Bottom of the lowest band, from local energies, in a tetragonal lattice with space group P4₂/mbc

A particle in the infinite continuum has H = −∇² + V, where

V = −C₁ + 1.5 C₂
C₁ = cos 2x cos z − cos 2y cos z
C₂ = sin 2x sin y cos z + sin x sin 2y cos z

The coordinates are the phases bᵢ·r of the cell's reciprocal basis, so ∇² = ∂x² + ∂y² + 0.75∂z², with energies in units of ħ²b₁²/2m. Reciprocal vectors G = (h, j, l) have integer entries, and |G|² = h² + j² + 0.75l². Bound the least energy E₀, which is measured from V's mean.

Bounds and percentage ranges are rounded outwards (lower limits down, upper ones up). Percentages come from the printed numbers.

Term by term V ≥ −(1×2 + 1.5×2) = −5, and subdividing the cell proves V ≥ v = −3.01. To improve on E₀ ≥ −3.01, write H = (∇ + ∇S)†·(∇ + ∇S) + ε, with S real and periodic. Here ε = V + ∇²S − |∇S|² is the local energy of exp(−S). The first term is nonnegative and annihilates exp(−S), so min ε ≤ E₀ ≤ max ε (Barta).

Build S from C₁ and C₂. Each symmetrized wave C below has −∇²C = tC, so its coefficient in ∇Cᵢ·∇Cⱼ is that in CᵢCⱼ times (tᵢ + tⱼ − t)/2.

wave | t | size at most
C₁ | 4.75 | 2
C₂ | 5.75 | 2
C₃ = cos x cos y | 2 | 1
C₄ = cos 2z | 3 | 1
C₅ = cos 2x + cos 2y | 4 | 2
C₆ = sin 2x sin y − sin x sin 2y | 5 | 2
C₇ = cos x cos y cos 2z | 5 | 1
C₈ = cos 2x cos 2z + cos 2y cos 2z | 7 | 2
C₉ = cos 2x cos 2y | 8 | 1
C₁₀ = sin 2x sin y cos 2z − sin x sin 2y cos 2z | 8 | 2
C₁₁ = cos 3x cos y + cos x cos 3y | 10 | 2
C₁₂ = cos 2x cos 2y cos 2z | 11 | 1
C₁₃ = sin 3x sin 2y − sin 2x sin 3y | 13 | 2
C₁₄ = cos 3x cos y cos 2z + cos x cos 3y cos 2z | 13 | 2
C₁₅ = cos 4x + cos 4y | 16 | 2
C₁₆ = sin 3x sin 2y cos 2z − sin 2x sin 3y cos 2z | 16 | 2
C₁₇ = sin 4x sin y − sin x sin 4y | 17 | 2
C₁₈ = cos 3x cos 3y | 18 | 1
C₁₉ = cos 4x cos 2z + cos 4y cos 2z | 19 | 2
C₂₀ = cos 4x cos 2y + cos 2x cos 4y | 20 | 2
C₂₁ = sin 4x sin y cos 2z − sin x sin 4y cos 2z | 20 | 2
C₂₂ = cos 3x cos 3y cos 2z | 21 | 1
C₂₃ = cos 4x cos 2y cos 2z + cos 2x cos 4y cos 2z | 23 | 2

C₁² = 1/2 + (1/2) C₄ − C₉ − C₁₂ + (1/4) C₁₅ + (1/4) C₁₉, so |∇C₁|² = 19/8 + (13/8) C₄ − (3/4) C₉ + (3/4) C₁₂ − (13/16) C₁₅ − (19/16) C₁₉
C₁C₂ = (1/4) C₆ + (1/4) C₁₀ + (1/4) C₁₃ + (1/4) C₁₆ + (1/4) C₁₇ + (1/4) C₂₁, so ∇C₁·∇C₂ = (11/16) C₆ + (5/16) C₁₀ − (5/16) C₁₃ − (11/16) C₁₆ − (13/16) C₁₇ − (19/16) C₂₁
C₂² = 1/4 + (1/4) C₃ + (1/4) C₄ − (1/8) C₅ + (1/4) C₇ − (1/8) C₈ − (1/4) C₁₁ − (1/4) C₁₄ − (1/8) C₁₅ + (1/4) C₁₈ − (1/8) C₁₉ + (1/8) C₂₀ + (1/4) C₂₂ + (1/8) C₂₃, so |∇C₂|² = 23/16 + (19/16) C₃ + (17/16) C₄ − (15/32) C₅ + (13/16) C₇ − (9/32) C₈ − (3/16) C₁₁ + (3/16) C₁₄ + (9/32) C₁₅ − (13/16) C₁₈ + (15/32) C₁₉ − (17/32) C₂₀ − (19/16) C₂₂ − (23/32) C₂₃

For S = s₁C₁ + s₂C₂, ε has mean −2.375 s₁² − 1.4375 s₂², and its terms include C₁ times −1 − 4.75 s₁ and C₂ times 1.5 − 5.75 s₂.

The coefficients −4/19 and 6/23 would make ∇²S cancel V. Tuned for a term-by-term estimate, S = −0.21 C₁ + 0.26 C₂ gives
ε = −0.2019125 − 0.0025 C₁ + 0.005 C₂ − 0.080275 C₃ − 0.1434875 C₄ + 0.0316875 C₅ + 0.075075 C₆ − 0.054925 C₇ + 0.0190125 C₈ + 0.033075 C₉ + 0.034125 C₁₀ + 0.012675 C₁₁ − 0.033075 C₁₂ − 0.034125 C₁₃ − 0.012675 C₁₄ + 0.01681875 C₁₅ − 0.075075 C₁₆ − 0.088725 C₁₇ + 0.054925 C₁₈ + 0.02068125 C₁₉ + 0.0359125 C₂₀ − 0.129675 C₂₁ + 0.080275 C₂₂ + 0.0485875 C₂₃.
The waves add up to at most 1.7648 in size, so E₀ ≥ −1.967.

Tuned for the true minimum, S = −0.16 C₁ + 0.22 C₂ gives
ε = −0.130375 − 0.24 C₁ + 0.235 C₂ − 0.057475 C₃ − 0.093025 C₄ + 0.0226875 C₅ + 0.0484 C₆ − 0.039325 C₇ + 0.0136125 C₈ + 0.0192 C₉ + 0.022 C₁₀ + 0.009075 C₁₁ − 0.0192 C₁₂ − 0.022 C₁₃ − 0.009075 C₁₄ + 0.0071875 C₁₅ − 0.0484 C₁₆ − 0.0572 C₁₇ + 0.039325 C₁₈ + 0.0077125 C₁₉ + 0.0257125 C₂₀ − 0.0836 C₂₁ + 0.057475 C₂₂ + 0.0347875 C₂₃.
At (0, π/2, 0), ε ≈ −0.674, and subdivision proves −0.785 ≤ ε ≤ 0.59 everywhere.

Since min ε is concave in S, it can be maximized numerically, and then proved by subdivision. The listed waves join S in order of their terms' sizes in the last ε above. The shortfall is measured from the upper end of −0.2113 ≤ E₀ ≤ −0.2112, which Ritz's method and a Schur complement give in 546 fully symmetric functions (the ground state is positive, so it has that symmetry).

waves in S | rounded coefficients of C₁, C₂ | E₀ ≥ | relative shortfall | time
C₁ and C₂ | −0.16, 0.22 | −0.781 | 270% | 0.1 s
+ C₁₇, C₂₁ | −0.19, 0.23 | −0.623 | 195% | 1.0 s
+ C₄, C₆, C₁₆ | −0.20, 0.25 | −0.393 | 86% | 6.3 s
+ C₃, C₅, C₂₀, C₂₂, C₂₃ | −0.20, 0.25 | −0.328 | 55% | 0.7 s
+ C₇, C₈, C₉, C₁₀, C₁₁, C₁₂, C₁₃, C₁₄, C₁₅, C₁₈, C₁₉ | −0.20, 0.26 | −0.273 | 29% | 0.97 s

Add one wave to C₁ and C₂ and optimize again, for six of the 21 others. C₄ with a rounded coefficient of −0.080 gives E₀ ≥ −0.571 (removing 37% of the shortfall), C₆ with 0.012 gives −0.702 (14%), C₁₆ with 0.0045 gives −0.765 (2.8%), C₁₇ with −0.0089 gives −0.625 (27%) and C₂₁ with −0.0078 gives −0.627 (27%). C₂₃ removes little or nothing.

Second-order perturbation theory gives −1²×(1/2)/4.75 − 1.5²×(1/4)/5.75 ≈ −0.2031, which is provably too high, by 3.8% to 3.9% of |E₀|.